Three lower bounds compared for a sextic potential in two dimensions

(a) A particle in two dimensions has H = −∇² + V with V = 4r⁶ − r⁴/2 + r²/2 (ħ²/2m = 1). E₀ is its lowest energy. Bound E₀ by a solvable potential, by a factorization and by Temple's inequality.
(b) As in (a), with V = 4r⁶ − 2r⁴ + r²/2.

Bounds are rounded outwards (lower ones down, upper ones up), and energy variances are rounded up. Gaps, percentages and ratios of misses come from the rounded numbers as printed.

(a) The ground state has no node, so work among radial states. Here ∇²ψ = ψ″ + ψ′/r, with weight r.

The harmonic potential V₀ = 4r² has levels eₙ = 2(4n + 2). Since
  V − V₀ + 23/16 = 4r⁶ − r⁴/2 − 7r²/2 + 23/16 = (r² − 7/12)²(4r² + 25/6) + 17/864 ≥ 0
min–max gives E₀ ≥ 4 − 23/16 = 41/16.

For real W(r), integrating ‖ψ′ + Wψ‖² by parts gives H = A†A + U, with A = d/dr + W and U = V + div W − W², where div W = W′ + W/r (it is enough to treat ψ that vanish near r = 0). As A†A ≥ 0, E₀ ≥ inf U, and a number lies under U if the difference can be written with no negative term. With W = br³ + ar, U = (4 − b²)r⁶ − (2ab + 1/2)r⁴ + (−a² + 4b + 1/2)r² + 2a, and inf U is largest near a = 1.78 and b = 1.08. For W = 7r³/6 + 16r/9,
  div W = 14r²/3 + 32/9 and W² = 49r⁶/36 + 112r⁴/27 + 256r²/81
  U = 95r⁶/36 − 251r⁴/54 + 325r²/162 + 32/9
  U − 7/2 = 95r⁶/36 − 251r⁴/54 + 325r²/162 + 1/18 = (95/36)r²(r² − 9/10)² + (11/108)(r² − 2/3)² + 29r²/6480 + 5/486 ≥ 0
so E₀ ≥ 7/2 = 3.5.

Let E₁ be the next level in this sector. The harmonic potential V₀ = 9r² has levels eₙ = 3(4n + 2). Since
  V − V₀ + 21/4 = 4r⁶ − r⁴/2 − 17r²/2 + 21/4 = 4r²(r² − 1)² + (15/2)(r² − 5/6)² + 1/24 ≥ 0
min–max gives E₁ ≥ 18 − 21/4 = 51/4. If E₁ ≥ ρ, then (H − E₀)(H − ρ) ≥ 0, so a state of mean energy η < ρ and variance σ² gives Temple's bounds η − σ²/(ρ − η) ≤ E₀ ≤ η.

For ψ = φ = e^(−3r²/2), (H − 6)ψ = (4r⁶ − r⁴/2 − 17r²/2)φ. Averaging over the normalized φ², ⟨rⁿ⁺²⟩/⟨rⁿ⟩ = (n + 2)/6, so ⟨r²⟩ = 1/3, ⟨r⁴⟩ = 2/9, ⟨r⁶⟩ = 2/9, ⟨r⁸⟩ = 8/27, ⟨r¹⁰⟩ = 40/81 and ⟨r¹²⟩ = 80/81. Then
  (ψ, (H − 6)ψ) = ⟨4r⁶ − r⁴/2 − 17r²/2⟩ = 8/9 − 1/9 − 17/6 = −37/18
  ‖(H − 6)ψ‖² = ⟨16r¹² − 4r¹⁰ − 271r⁸/4 + 17r⁶/2 + 289r⁴/4⟩ = 1280/81 − 160/81 − 542/27 + 17/9 + 289/18 = 1895/162
so η = 6 − 37/18 = 71/18 and σ² = 1895/162 − (37/18)² = 269/36. Thus E₀ ≥ 71/18 − (269/36)/(51/4 − 71/18) = 17665/5706 > 3.09.

So 3.50 ≤ E₀ ≤ 3.95, a gap of 12% of the zero-point energy. Numerically (uncertified) E₀ ≈ 3.752. On the same scale the lower bounds 2.56, 3.50 and 3.09 miss it by 32%, 6.7% and 18%, and the upper by 5.3%. Here the factorization comes 0.662/0.252 ≈ 2.6 times closer than Temple's inequality.

(b) The harmonic potential V₀ = 4r² has levels eₙ = 2(4n + 2). Since
  V − V₀ + 17/8 = 4r⁶ − 2r⁴ − 7r²/2 + 17/8 = 4r²(r² − 3/4)² + 4(r² − 23/32)² + 15/256 ≥ 0
min–max gives E₀ ≥ 4 − 17/8 = 15/8.

With W = kr³ + br² + ar, U = (4 − k²)r⁶ − 2bkr⁵ − (2ak + b² + 2)r⁴ − 2abr³ + (−a² + 4k + 1/2)r² + 3br + 2a, and inf U is largest near a = 1.95, b = −1.15 and k = 1.89. For W = 15r³/8 − 9r²/8 + 31r/16,
  div W = 15r²/2 − 27r/8 + 31/8 and W² = 225r⁶/64 − 135r⁵/32 + 273r⁴/32 − 279r³/64 + 961r²/256
  U = 31r⁶/64 + 135r⁵/32 − 337r⁴/32 + 279r³/64 + 1087r²/256 − 27r/8 + 31/8
  U − 13/4 = (r − 1)²[(r − 2/5)²(31r²/64 + 223r/40 + 2981/800) + (9/800)(r − 8/5)² + 7r²/1600] + r³/64 + 3r²/256 ≥ 0
so E₀ ≥ 13/4 = 3.25.

The harmonic potential V₀ = 9r² has levels eₙ = 3(4n + 2). Since
  V − V₀ + 53/8 = 4r⁶ − 2r⁴ − 17r²/2 + 53/8 = 4r²(r² − 1)² + 6(r² − 25/24)² + 11/96 ≥ 0
min–max gives E₁ ≥ 18 − 53/8 = 91/8.

For ψ = (1 + r²)φ with φ = e^(−2r²), (H − 3)ψ = (4r⁸ + 2r⁶ − 35r⁴/2 + 11r²/2 + 1)φ. Averaging over the normalized φ², ⟨rⁿ⁺²⟩/⟨rⁿ⟩ = (n + 2)/8, so ⟨r²⟩ = 1/4, ⟨r⁴⟩ = 1/8, ⟨r⁶⟩ = 3/32, ⟨r⁸⟩ = 3/32, ⟨r¹⁰⟩ = 15/128, ⟨r¹²⟩ = 45/256, ⟨r¹⁴⟩ = 315/1024 and ⟨r¹⁶⟩ = 315/512. Then
  ‖ψ‖² = ⟨r⁴ + 2r² + 1⟩ = 1/8 + 1/2 + 1 = 13/8
  (ψ, (H − 3)ψ) = ⟨4r¹⁰ + 6r⁸ − 31r⁶/2 − 12r⁴ + 13r²/2 + 1⟩ = 15/32 + 9/16 − 93/64 − 3/2 + 13/8 + 1 = 45/64
  ‖(H − 3)ψ‖² = ⟨16r¹⁶ + 16r¹⁴ − 136r¹² − 26r¹⁰ + 1345r⁸/4 − 377r⁶/2 − 19r⁴/4 + 11r² + 1⟩ = 315/32 + 315/64 − 765/32 − 195/64 + 4035/128 − 1131/64 − 19/32 + 11/4 + 1 = 617/128
so η = 3 + (45/64)/(13/8) = 357/104 and σ² = (617/128)/(13/8) − (45/104)² < 2.78. Thus E₀ ≥ 357/104 − 2.78/(91/8 − 357/104) > 3.082.

So 3.250 ≤ E₀ ≤ 3.433, a gap of 5.5% of the zero-point energy. Numerically (uncertified) E₀ ≈ 3.3365. On the same scale the lower bounds 1.875, 3.250 and 3.082 miss it by 44%, 2.6% and 7.6%, and the upper by 2.9%. Here the factorization comes 0.2545/0.0865 ≈ 2.9 times closer than Temple's inequality.